Bound states of a network with five attractive vertices and one lead

The wires are AD, BD, GJ, IK, IL of length 1; AB, AC, BE, DF, EH, FG, FI of length 2. A half-infinite lead starts at J. A continuous ψ has the energy ∫ψ′² + Σαψ(vertex)², with α = −3 at C, H and J; α = −2 at E and G; α = 0 at A, D, F, I, K and L; α = 2 at B. Count the levels λ = −κ² below the continuum, and bound them.

Bounds on λ and κ are rounded outwards (lower ones down, upper ones up), and for the supersolution κ coth κℓ is rounded down and κ/sinh κℓ up. Percentages and factors come from the printed bounds, and are rounded up.

For given vertex values, named after the vertices, the least energy is approached with ψ linear on the wires and nearly constant on the leads:

2A² + 4B² − 5C²/2 + 5D²/2 − E² + 3F²/2 − G²/2 − 5H²/2 + 5I²/2 − 2J² + K² + L² − AB − AC − 2AD − 2BD − BE − DF − EH − FG − FI − 2GJ − 2IK − 2IL
= −(5/2)(C + A/5)² − (5/2)(H + E/5)² − (9/10)(E + 5B/9)² − 2(J + G/2)² + (K − I)² + (L − I)² + (1/2)(I − F)² + (21/10)(A − 5B/21 − 10D/21)² + (262/63)(B − 39D/131)² + (1301/786)(D − 393F/1301)² + (2209/2602)(F − 1301G/2209)² − (1301/4418)G².

With five negative squares, there are exactly five negative levels.

Cutting every wire at its midpoint lowers all levels, and forcing ψ = 0 at a vertex's neighbours raises the lowest. Either way, each attractive vertex is left at the centre of a star, whose κ solves one equation.

vertex | cut star | pinned star
C, H | κ[tanh(κ)] = 3, κ ≤ 3.015 | κ[coth(2κ)] = 3, κ ≥ 2.99
E | κ[2 tanh(κ)] = 2, κ ≤ 1.2 | κ[2 coth(2κ)] = 2, κ ≥ 0.957
G | κ[tanh(κ/2) + tanh(κ)] = 2, κ ≤ 1.362 | κ[coth(κ) + coth(2κ)] = 2, κ ≥ 0.742
J | κ[1 + tanh(κ/2)] = 3, κ ≤ 1.759 | κ[1 + coth(κ)] = 3, κ ≥ 1.41

So −9.10 ≤ λ₁ ≤ −8.94.

For given vertex values, the least energy plus κ²∫ψ² is a quadratic form. Its matrix Q has the diagonal α + κ×(leads) + Σκ coth κℓ and the off-diagonals −κ/sinh κℓ. At κ = 3.01, (κ coth κℓ, κ/sinh κℓ) is (3.024, 0.298) for ℓ = 1; (3.010, 0.015) for ℓ = 2. Rounded down and applied to (1, 1, 2, 1, 1, 1, 1, 20, 1, 1, 1, 1), Q gives

A: 9.044×1 − 0.015×(1 + 2) − 0.298×1 = 8.701
B: 11.044×1 − 0.015×(1 + 1) − 0.298×1 = 10.716
C: 0.010×2 − 0.015×1 = 0.005
D: 9.058×1 − 0.298×(1 + 1) − 0.015×1 = 8.447
E: 4.020×1 − 0.015×(1 + 20) = 3.705
F: 9.030×1 − 0.015×(1 + 1 + 1) = 8.985
G: 4.034×1 − 0.015×1 − 0.298×1 = 3.721
H: 0.010×20 − 0.015×1 = 0.185
I: 9.058×1 − 0.015×1 − 0.298×(1 + 1) = 8.447
J: 3.034×1 − 0.298×1 = 2.736
K: 3.024×1 − 0.298×1 = 2.726
L: 3.024×1 − 0.298×1 = 2.726

Such a positive vector with no negative row (a supersolution) makes Q positive semidefinite, so λ₁ ≥ −9.0601. In general Q has one negative pivot for each level below −κ². Take the pivots from A to L.

At κ = 3.001 they are 9.02, 11.0, 0.0010, 9.01, 4.00, 9.00, 4.02, 0.00098, 9.03, 2.99, 3.01, 3.01, and at 3 the negative one is H's −1.8×10⁻⁵, so −9.0061 ≤ λ₁ ≤ −9.0000.
At κ = 3 they are 9.01, 11.0, 1.2×10⁻⁵, 8.99, 4.00, 9.00, 4.01, −1.8×10⁻⁵, 9.03, 2.99, 3.00, 3.00, and at 2.999 the negative ones are C's −0.00099 and H's −0.0010, so −9.0000 ≤ λ₂ ≤ −8.9940.
At κ = 1.602 they are 4.95, 6.95, −1.40, 4.92, 1.21, 4.82, 1.34, −1.41, 5.08, 0.0020, 1.65, 1.64, and at 1.601 the negative ones are C's −1.4, H's −1.4 and J's −0.00055, so −2.5665 ≤ λ₃ ≤ −2.5632.
At κ = 0.943 they are 3.26, 5.23, −2.04, 3.15, −0.042, 2.94, 0.238, 0.0062, 3.51, −3.95, 1.07, 1.02, and at 0.942 the negative ones are C's −2.0, E's −0.044, H's −0.072 and J's −3.9, so −0.8893 ≤ λ₄ ≤ −0.8873.
At κ = 0.306 they are 2.15, 4.05, −2.54, 1.84, −0.943, 1.56, −0.549, −2.20, 2.52, 0.076, 0.517, 0.0071, and at 0.305 the negative ones are C's −2.5, E's −0.94, G's −0.55, H's −2.2 and L's −0.020, so −0.09364 ≤ λ₅ ≤ −0.09302.

Against those upper bounds, κ² of the deepest cut stars overstates the binding energies by at most 1.1%, 1.1%, 21%, a factor of 2.1 and a factor of 16, and the supersolution, with κ set just above the numerical ground state's, overstates the first by at most 0.67%.